Gap of a frustration-free condensate with 6 modes

N bosons with annihilators a, b, c, d, e, f have the Hamiltonian H/N, where H = B₁†B₁ + B₂†B₂ + B₃†B₃ + B₄†B₄ + B₅†B₅ + B₆†B₆ + B₇†B₇ and
B₁ = ac − 2b²
B₂ = ae − 2bd
B₃ = af − 2be
B₄ = af − 2cd
B₅ = be − cd
B₆ = bf − ce
B₇ = df − e²
Bound the least nonzero level Δ as N → ∞.

All bounds are rounded outwards (lower ones down, upper ones up). The percentage width comes from the printed bounds.

H is a sum of positive terms hᵢⱼ, one for each pair of particles. On monomials in the creation operators it acts by differentiation, and is an integer matrix. It conserves n(b) + 2n(c) − 2n(d) − n(e) and n(b) + 2n(c) − n(d) + n(f). Two particles: H = [[1,−4], [−2,8]] on ac,b²; H = [[1,−2], [−2,4]] on ae,bd; H = [[2,−2,−2], [−2,5,−1], [−2,−1,5]] on af,be,cd; H = [[1,−1], [−1,1]] on bf,ce; H = [[1,−2], [−1,2]] on df,e²; and H = 0 on any other pair. So a pair term has norm 9.

Upper bounds. A condensate φ on which every B vanishes has zero energy. Move one boson to an eigenvector of the weighted sum of ∇B∇Bᵀ/|φ|². That state is an eigenstate of H/N up to an error of order 1/√N, so each nonzero eigenvalue x is at least Δ. A search for condensates with low x gave these examples. By amplitudes a:b:c:d:e:f,
1:0:0:0:0:0 has [[0,0,0,0,0,0], [0,0,0,0,0,0], [0,0,1,0,0,0], [0,0,0,0,0,0], [0,0,0,0,1,0], [0,0,0,0,0,2]], x³(x − 1)²(x − 2) = 0, so Δ ≤ 1.
0:0:1:0:0:0 has [[1,0,0,0,0,0], [0,0,0,0,0,0], [0,0,0,0,0,0], [0,0,0,5,0,0], [0,0,0,0,1,0], [0,0,0,0,0,0]], x³(x − 1)²(x − 5) = 0, so Δ ≤ 1.
0:0:0:1:0:0 has [[0,0,0,0,0,0], [0,4,0,0,0,0], [0,0,5,0,0,0], [0,0,0,0,0,0], [0,0,0,0,0,0], [0,0,0,0,0,1]], x³(x − 1)(x − 4)(x − 5) = 0, so Δ ≤ 1.
0:0:0:0:0:1 has [[2,0,0,0,0,0], [0,1,0,0,0,0], [0,0,0,0,0,0], [0,0,0,1,0,0], [0,0,0,0,0,0], [0,0,0,0,0,0]], x³(x − 1)²(x − 2) = 0, so Δ ≤ 1.
1:0:0:1:0:0 has [[0,0,0,0,0,0], [0,4,0,0,−2,0], [0,0,6,0,0,−2], [0,0,0,0,0,0], [0,−2,0,0,1,0], [0,0,−2,0,0,3]]/2, x³(x − 1)(2x − 5)(2x − 7) = 0, so Δ ≤ 1.
0:0:1:0:0:1 has [[3,0,0,−2,0,0], [0,1,0,0,−1,0], [0,0,0,0,0,0], [−2,0,0,6,0,0], [0,−1,0,0,1,0], [0,0,0,0,0,0]]/2, x³(x − 1)²(2x − 7) = 0, so Δ ≤ 1.

Lower bounds. H² sums products of pair terms that coincide (≥ 0), share one particle (T) or are disjoint (R ≥ 0). If T + tR ≥ κH for n particles and some fixed t, averaging over the n-subsets of N particles gives T + tR(n − 3)/(N − 3) ≥ κH(N − 2)/(n − 2). For large N the left side is at most H², so Δ ≥ κ/(n − 2). For n = 3, κ is the least generalized eigenvalue away from the zero mode. On the classes of connected states on which H acts, leaving out repeated spectra:
a²c,ab²: H = [[2,−4], [−4,8]], T = [[2,−4], [−4,8]], κ = 1
a²f,abe,acd,b²d: H = [[4,−2,−2,0], [−4,6,−1,−4], [−4,−1,6,−4], [0,−2,−2,16]], T = [[8,−6,−6,16], [−12,18,10,−64], [−12,10,14,−48], [16,−32,−24,160]], 7κ³ − 90κ² + 180κ − 88 = 0, κ = 0.7620
abc,b³: H = [[1,−12], [−2,24]], T = [[16,−192], [−32,384]], κ = 16
abf,ace,b²e,bcd: H = [[3,−1,−4,−2], [−1,3,−4,−2], [−2,−2,18,−1], [−2,−2,−2,9]], T = [[8,8,−52,−6], [8,6,−40,−8], [−26,−20,210,−13], [−6,−8,−26,41]], 20κ³ − 317κ² + 943κ + 308 = 0, κ = −0.2965
acf,b²f,bce,c²d: H = [[3,−4,−2,−4], [−2,10,−1,0], [−2,−2,6,−2], [−2,0,−1,10]], T = [[8,−12,2,−24], [−6,34,−10,10], [2,−20,12,−12], [−12,10,−6,50]], 35κ³ − 342κ² + 924κ − 572 = 0, κ = 0.8797
ade,bd²: H = [[1,−4], [−2,8]], T = [[4,−16], [−8,32]], κ = 4
adf,ae²,bde,cd²: H = [[3,−2,−2,−4], [−1,4,−2,0], [−2,−4,9,−2], [−2,0,−1,10]], T = [[8,0,−4,−24], [0,10,−14,8], [−4,−28,45,−18], [−12,8,−9,50]], 17κ³ − 180κ² + 495κ − 152 = 0, κ = 0.3502
aef,bdf,be²,cde: H = [[3,−2,−4,−2], [−2,6,−2,−1], [−2,−1,12,−1], [−2,−1,−2,6]], T = [[8,−2,−28,0], [−2,18,−20,−4], [−14,−10,90,−7], [0,−4,−14,11]], 49κ³ − 574κ² + 1730κ − 1412 = 0, κ = 1.355
af²,bef,cdf,ce²: H = [[4,−2,−2,0], [−4,6,−1,−2], [−4,−1,6,−2], [0,−1,−1,4]], T = [[8,−6,−6,8], [−12,15,4,−14], [−12,4,14,−12], [8,−7,−6,10]], 7κ³ − 42κ² + 54κ − 10 = 0, κ = 0.2221
That proves nothing.
For n = 4, t = 1, κ is the least generalized eigenvalue away from the zero mode. On the worst classes of connected states on which H acts, leaving out repeated spectra:
a²bf,a²ce,ab²e,abcd,b³d: H = [[5,−1,−4,−2,0], [−1,5,−4,−2,0], [−4,−4,19,−1,−6], [−4,−4,−2,10,−12], [0,0,−2,−2,36]], T + R = [[24,16,−64,−12,48], [16,20,−52,−14,48], [−64,−52,270,5,−288], [−24,−28,10,83,−432], [16,16,−96,−72,1056]], 96κ⁴ − 4746κ³ + 64745κ² − 266224κ + 196992 = 0, κ = 0.9405
a²df,a²e²,abde,acd²,b²d²: H = [[5,−2,−2,−4,0], [−1,6,−2,0,0], [−4,−8,10,−2,−8], [−4,0,−1,11,−4], [0,0,−2,−2,24]], T + R = [[24,0,−10,−36,32], [0,28,−20,8,16], [−20,−80,87,2,−224], [−36,16,1,78,−96], [16,16,−56,−48,448]], 76κ⁴ − 2559κ³ + 25447κ² − 87936κ + 68032 = 0, κ = 1.071
af³,bef²,cdf²,ce²f: H = [[6,−2,−2,0], [−6,7,−1,−2], [−6,−1,7,−2], [0,−2,−2,4]], T + R = [[24,−12,−12,8], [−36,32,8,−16], [−36,8,30,−14], [24,−16,−14,14]], 8κ³ − 83κ² + 220κ − 136 = 0, κ = 0.8933
So Δ ≥ 0.446.

Lower bounds on Δ as n grows. Knabe's version uses only the n-particle gap ε and the pair term's norm, and the other columns are κ/(n − 2):
n | largest matrix | gap ε of H ≥ | Knabe (ε − 9)/(n − 2) | t = 0 | t = 1 | t = 100 | seconds
3 | 4 | 3 | none | fails (≈ −0.30) | fails (≈ −0.30) | fails (≈ −0.30) | 0.05
4 | 8 | 4 | none | 0.246 | 0.446 | 0.446 | 0.2
5 | 10 | 5 | none | 0.510 | 0.561 | 0.561 | 0.4
7 | 20 | 6.821 | none | 0.684 | 0.684 | 0.684 | 0.8
10 | 47 | 9.45 | 9/160 | 0.751 | 0.757 | 0.765 | 2

So 0.765 ≤ Δ ≤ 1, a width of 24% of the upper bound. A worst state (uncertified) at n = 10, t = 100 has mean composition 4:1:15:1:9:70%, against 0:0:0:0:0:100% for the nearest tied best condensate above.